Lower bounds from smaller clusters, for charges (+2, +2, −1, −3) of masses (1.5, 1.5, 1, 1)

Four point charges move in continuous three-dimensional space, with H = Σ pᵢ²/2mᵢ + Σᵢ<ⱼ qᵢqⱼ/rᵢⱼ and ħ = 1. Particles 1 to 4 have charges +2, +2, −1, −3 and masses 1.5, 1.5, 1, 1. E is the bottom of the spectrum, at zero total momentum, with identical particles symmetric in space. Labels such as 13 name groups of particles. Bound E by splitting H.

Bounds are rounded outwards (lower ones down, upper ones up). Gaps, and percentages of them, come from the printed numbers.

If H is split into pieces, E is at least the sum of their ground energies. An attraction −g/r with kinetic energy νk²/2, where the momentum k is conjugate to the separation, has the ground energy −g²/(2ν). An isolated pair has ν = 1/mᵢ + 1/mⱼ:
attracting pairs | g | ν | energy alone
13, 23 | 2 | 5/3 | −1.2
14, 24 | 6 | 5/3 | −10.8

Drop the repulsions (12, 34) and divide each particle's kinetic energy equally among its attractions. Rounded down, the pairs get ν₁₃ = ν₁₄ = ν₂₃ = ν₂₄ = 5/6, so E ≥ −½[2 × 4/(5/6) + 2 × 36/(5/6)] = −48.000. Better, particle 1 gives all to 14; 2 gives all to 24; 3 gives 0.5 to 13 and 0.5 to 23; 4 gives 0.5 to 14 and 0.5 to 24. Then ν₁₃ = ν₂₃ = 0.5; ν₁₄ = ν₂₄ = 7/6, and E ≥ −½[2 × 4/0.5 + 2 × 36/(7/6)] ≥ −38.858.

At zero total momentum p₁ can be eliminated, and any combination Σcₙpₙ with cⱼ − cᵢ = 1 (and c₁ = 0) is conjugate to the separation of i and j. A semidefinite program picks
k₁₃ = 0.23p₂ + p₃ + 0.16p₄, ν₁₃ = 0.815
k₁₄ = 0.65p₂ + 0.46p₃ + p₄, ν₁₄ = 1.457
k₂₃ = −0.23p₂ + 0.77p₃ − 0.07p₄, ν₂₃ = 0.815
k₂₄ = −0.65p₂ − 0.19p₃ + 0.35p₄, ν₂₄ = 1.457
To three decimals, Σνk² is 1.317p₂² + 1.659p₃² + 1.66p₄² + 1.317p₂·p₃ + 1.317p₂·p₄ + 1.32p₃·p₄, and twice the kinetic energy is 1.333p₂² + 1.667p₃² + 1.667p₄² + 1.333p₂·p₃ + 1.333p₂·p₄ + 1.333p₃·p₄. Unrounded, the latter minus the former is positive semidefinite. So E ≥ −½[2 × 4/0.815 + 2 × 36/1.457] ≥ −29.617.

A triple can also keep part of a repulsion. Each takes a positive part of the kinetic form, which fixes its three ν (rounded here, with their shares of the isolated values; the rest of each is spent in triples that lack that pair). Its energy is at least inf (hφ)/φ for its Hamiltonian h and any φ > 0 (Barta). Here log φ is a polynomial of 255 terms in compactified distances, and Bernstein expansions verify the infimum. With optimized shares:
134 (and likewise 234): potential −2/r₁₃ − 1.02/r₁₄ + 1.5/r₃₄, with ν₁₃ = 1.0368 (62%), ν₁₄ = 0.3173 (19%), ν₃₄ = 0.4688 (23%). Its pair 13 alone would have −1.929, and the triple is above −1.9411.
124: potential −4.98/r₁₄ − 4.98/r₂₄ + 4/r₁₂, with ν₁₄ = 1.345 (81%), ν₂₄ = 1.345 (81%), ν₁₂ = 0.787 (59%). Its pair 14 alone would have −9.219, and the triple is above −11.2301.
No attraction goes to 123. So E ≥ −2 × 1.9411 − 11.2301 ≥ −15.113.

From above, 200 correlated Gaussians give E ≤ −14.690, in ball arithmetic. Relative to that energy:
pieces | E ≥ | gap | seconds
pairs, equal shares | −48.000 | 227% | –
pairs, tuned shares | −38.858 | 165% | –
pairs, mixed momenta | −29.617 | 102% | 0.03
triples | −15.113 | 2.9% | 46
Thus −15.113 ≤ E ≤ −14.690, from the row for triples. Triples close 97% of the gap that pairs leave.

The rest is uncertified. The triples' own trial energies add up to −15.046, so up to about 16% of their gap comes from bounding them, and the rest from the splitting. With the repulsions dropped, the best triples would give about −28.8. In the Gaussian state the repulsion is 6.84 (12) and 2.27 (34), or 61% of the pairs' gap of 14.927. Each triple's mean in that state exceeds its bound. The last column is the loss, relative to |E|, of the best splitting without that triple and its copies.
triple | mean | excess, over all copies | loss without it
134 (×2) | −1.7851 | 0.3120 | 26%
124 | −11.1206 | 0.1095 | 62%

The relaxations' optimal ⟨1/r⟩, beside the Gaussian state's:
pairs | coupling | pairs' optimum | triples' optimum | Gaussians
12 | +4 | dropped | 1.6 | 1.71
13, 23 | −2 | 2.45 | 1.1 | 0.810
14, 24 | −6 | 4.12 | 2.9 | 2.94
34 | +3 | dropped | 0.84 | 0.756